Temple's inequality for a linear rotor in an axial field

(a) A linear rotor has H = L² + V with V = −(1/2) cos²θ − (1/2) cos³θ, in units of its rotational constant. E₀ is its lowest energy. Enclose E₀ from the mean and variance of H in simple states, with a proved bound on the next level.
(b) As in (a), with V = −cos²θ − (1/2) cos³θ.
(c) As in (a), with V = −2 cos²θ − (1/2) cos³θ.

Bounds are rounded outwards (lower ones down, upper ones up), and energy variances are rounded up. Gaps and percentages come from the rounded numbers as printed.

(a) The ground state has no node, so work among functions of θ alone. Here ∇²ψ = ψ″ + ψ′ cot θ, with weight sin θ. With c = cos θ ∈ [−1, 1], V = −c³/2 − c²/2.

Let E₁ be the next level in this sector. Without V, level n is n(n + 1). Since
  V + 1 = −c³/2 − c²/2 + 1 = (1 − c)[(1/2)(c + 1)² + 1/2] ≥ 0
min–max gives E₁ ≥ 2 − 1 = 1.

If E₁ ≥ ρ, then (H − E₀)(H − ρ) ≥ 0, so a state of mean energy η < ρ and variance σ² gives Temple's bounds η − σ²/(ρ − η) ≤ E₀ ≤ η. Take ρ = 1.

For ψ = 1, Hψ = −c³/2 − c²/2. Averaging over the normalized measure, ⟨cⁿ⁺²⟩/⟨cⁿ⟩ = (n + 1)/(n + 3) and odd moments vanish, so ⟨c²⟩ = 1/3, ⟨c⁴⟩ = 1/5 and ⟨c⁶⟩ = 1/7. Then
  (ψ, Hψ) = ⟨−c³/2 − c²/2⟩ = −1/6
  ‖Hψ‖² = ⟨c⁶/4 + c⁵/2 + c⁴/4⟩ = 1/28 + 1/20 = 3/35
so η = −1/6 and σ² = 3/35 − (1/6)² = 73/1260. Thus E₀ ≥ −1/6 − (73/1260)/(1 + 1/6) = −53/245 > −0.2164.

For ψ = 1 + c/8 + c²/8, Hψ = −c⁵/16 − c⁴/8 − 9c³/16 + c²/4 + c/4 − 1/4. With ⟨c⁸⟩ = 1/9 and ⟨c¹⁰⟩ = 1/11 as well,
  ‖ψ‖² = ⟨c⁴/64 + c³/32 + 17c²/64 + c/4 + 1⟩ = 1/320 + 17/192 + 1 = 131/120
  (ψ, Hψ) = ⟨−c⁷/128 − 3c⁶/128 − 19c⁵/128 − 21c⁴/128 − c³/2 + c²/4 + 7c/32 − 1/4⟩ = −3/896 − 21/640 + 1/12 − 1/4 = −1363/6720
  ‖Hψ‖² = ⟨c¹⁰/256 + c⁹/64 + 11c⁸/128 + 7c⁷/64 + 57c⁶/256 − 5c⁵/16 − 5c⁴/32 + 13c³/32 − c²/16 − c/8 + 1/16⟩ = 1/2816 + 11/1152 + 57/1792 − 1/32 − 1/48 + 1/16 = 289/5544
so η = (−1363/6720)/(131/120) = −1363/7336 and σ² = (289/5544)/(131/120) − (1363/7336)² < 0.0133. Thus E₀ ≥ −1363/7336 − 0.0133/(1 + 1363/7336) > −0.1971.

So −0.1971 ≤ E₀ ≤ −0.1857, a gap of 1.4% of the zero-point energy (0.812). Numerically (uncertified) E₀ ≈ −0.18816. On the same scale the lower bounds −0.2164 and −0.1971 miss it by 3.5% and 1.1%, and the upper bounds −0.1666 and −0.1857 by 2.7% and 0.30%. Weinstein's η − σ, which is first order in σ, gives only E₀ ≥ −0.3012 for the last state.

(b) With c = cos θ ∈ [−1, 1], V = −c³/2 − c².

Without V, level n is n(n + 1). Since
  V + 3/2 = −c³/2 − c² + 3/2 = (1 − c)[(1/2)(c + 3/2)² + 3/8] ≥ 0
min–max gives E₁ ≥ 2 − 3/2 = 1/2.

Take ρ = 1/2.

For ψ = 1, Hψ = −c³/2 − c². Averaging over the normalized measure, ⟨cⁿ⁺²⟩/⟨cⁿ⟩ = (n + 1)/(n + 3) and odd moments vanish, so ⟨c²⟩ = 1/3, ⟨c⁴⟩ = 1/5 and ⟨c⁶⟩ = 1/7. Then
  (ψ, Hψ) = ⟨−c³/2 − c²⟩ = −1/3
  ‖Hψ‖² = ⟨c⁶/4 + c⁵ + c⁴⟩ = 1/28 + 1/5 = 33/140
so η = −1/3 and σ² = 33/140 − (1/3)² = 157/1260. Thus E₀ ≥ −1/3 − (157/1260)/(1/2 + 1/3) = −169/350 > −0.4829.

For ψ = 1 + c/6 + c²/6, Hψ = −c⁵/12 − c⁴/4 − 2c³/3 + c/3 − 1/3. With ⟨c⁸⟩ = 1/9 and ⟨c¹⁰⟩ = 1/11 as well,
  ‖ψ‖² = ⟨c⁴/36 + c³/18 + 13c²/36 + c/3 + 1⟩ = 1/180 + 13/108 + 1 = 152/135
  (ψ, Hψ) = ⟨−c⁷/72 − c⁶/18 − 17c⁵/72 − 13c⁴/36 − 11c³/18 + 5c/18 − 1/3⟩ = −1/126 − 13/180 − 1/3 = −521/1260
  ‖Hψ‖² = ⟨c¹⁰/144 + c⁹/24 + 25c⁸/144 + c⁷/3 + 7c⁶/18 − c⁵/9 − 5c⁴/18 + 4c³/9 + c²/9 − 2c/9 + 1/9⟩ = 1/1584 + 25/1296 + 1/18 − 1/18 + 1/27 + 1/9 = 599/3564
so η = (−521/1260)/(152/135) = −1563/4256 and σ² = (599/3564)/(152/135) − (1563/4256)² < 0.0145. Thus E₀ ≥ −1563/4256 − 0.0145/(1/2 + 1563/4256) > −0.3840.

So −0.3840 ≤ E₀ ≤ −0.3672, a gap of 1.5% of the zero-point energy (1.13). Numerically (uncertified) E₀ ≈ −0.36900. On the same scale the lower bounds −0.4829 and −0.3840 miss it by 10% and 1.3%, and the upper bounds −0.3333 and −0.3672 by 3.2% and 0.16%. Weinstein's η − σ, which is first order in σ, gives only E₀ ≥ −0.4877 for the last state.

(c) With c = cos θ ∈ [−1, 1], V = −c³/2 − 2c².

Without V, level n is n(n + 1). Since
  V + 5/2 = −c³/2 − 2c² + 5/2 = (1 − c)[(c + 1)(c/2 + 2) + 1/2] ≥ 0
min–max gives E₁ ≥ 2 − 5/2 = −1/2.

Take ρ = −1/2.

For ψ = 1, Hψ = −c³/2 − 2c². Averaging over the normalized measure, ⟨cⁿ⁺²⟩/⟨cⁿ⟩ = (n + 1)/(n + 3) and odd moments vanish, so ⟨c²⟩ = 1/3, ⟨c⁴⟩ = 1/5 and ⟨c⁶⟩ = 1/7. Then
  (ψ, Hψ) = ⟨−c³/2 − 2c²⟩ = −2/3
  ‖Hψ‖² = ⟨c⁶/4 + 2c⁵ + 4c⁴⟩ = 1/28 + 4/5 = 117/140
so η = −2/3 and σ² = 117/140 − (2/3)² = 493/1260. Thus E₀ ≥ −2/3 − (493/1260)/(−1/2 + 2/3) = −211/70 > −3.0143.

For ψ = 1 + c/5 + 2c²/5, (H + 1)ψ = −c⁵/5 − 9c⁴/10 − 9c³/10 + 4c²/5 + 3c/5 + 1/5. With ⟨c⁸⟩ = 1/9 and ⟨c¹⁰⟩ = 1/11 as well,
  ‖ψ‖² = ⟨4c⁴/25 + 4c³/25 + 21c²/25 + 2c/5 + 1⟩ = 4/125 + 7/25 + 1 = 164/125
  (ψ, (H + 1)ψ) = ⟨−2c⁷/25 − 2c⁶/5 − 37c⁵/50 − 19c⁴/25 − c³/2 + c² + 16c/25 + 1/5⟩ = −2/35 − 19/125 + 1/3 + 1/5 = 851/2625
  ‖(H + 1)ψ‖² = ⟨c¹⁰/25 + 9c⁹/25 + 117c⁸/100 + 13c⁷/10 − 87c⁶/100 − 13c⁵/5 − 4c⁴/5 + 3c³/5 + 17c²/25 + 6c/25 + 1/25⟩ = 1/275 + 13/100 − 87/700 − 4/25 + 17/75 + 1/25 = 134/1155
so η = −1 + (851/2625)/(164/125) = −2593/3444 and σ² = (134/1155)/(164/125) − (851/3444)² < 0.0274. Thus E₀ ≥ −2593/3444 − 0.0274/(−1/2 + 2593/3444) > −0.8613.

So −0.8613 ≤ E₀ ≤ −0.7529, a gap of 6.2% of the zero-point energy (1.74). Numerically (uncertified) E₀ ≈ −0.75641. On the same scale the lower bounds −3.0143 and −0.8613 miss it by 130% and 6.0%, and the upper bounds −0.6666 and −0.7529 by 5.2% and 0.20%. Weinstein's η − σ, which is first order in σ, gives only E₀ ≥ −0.9185 for the last state.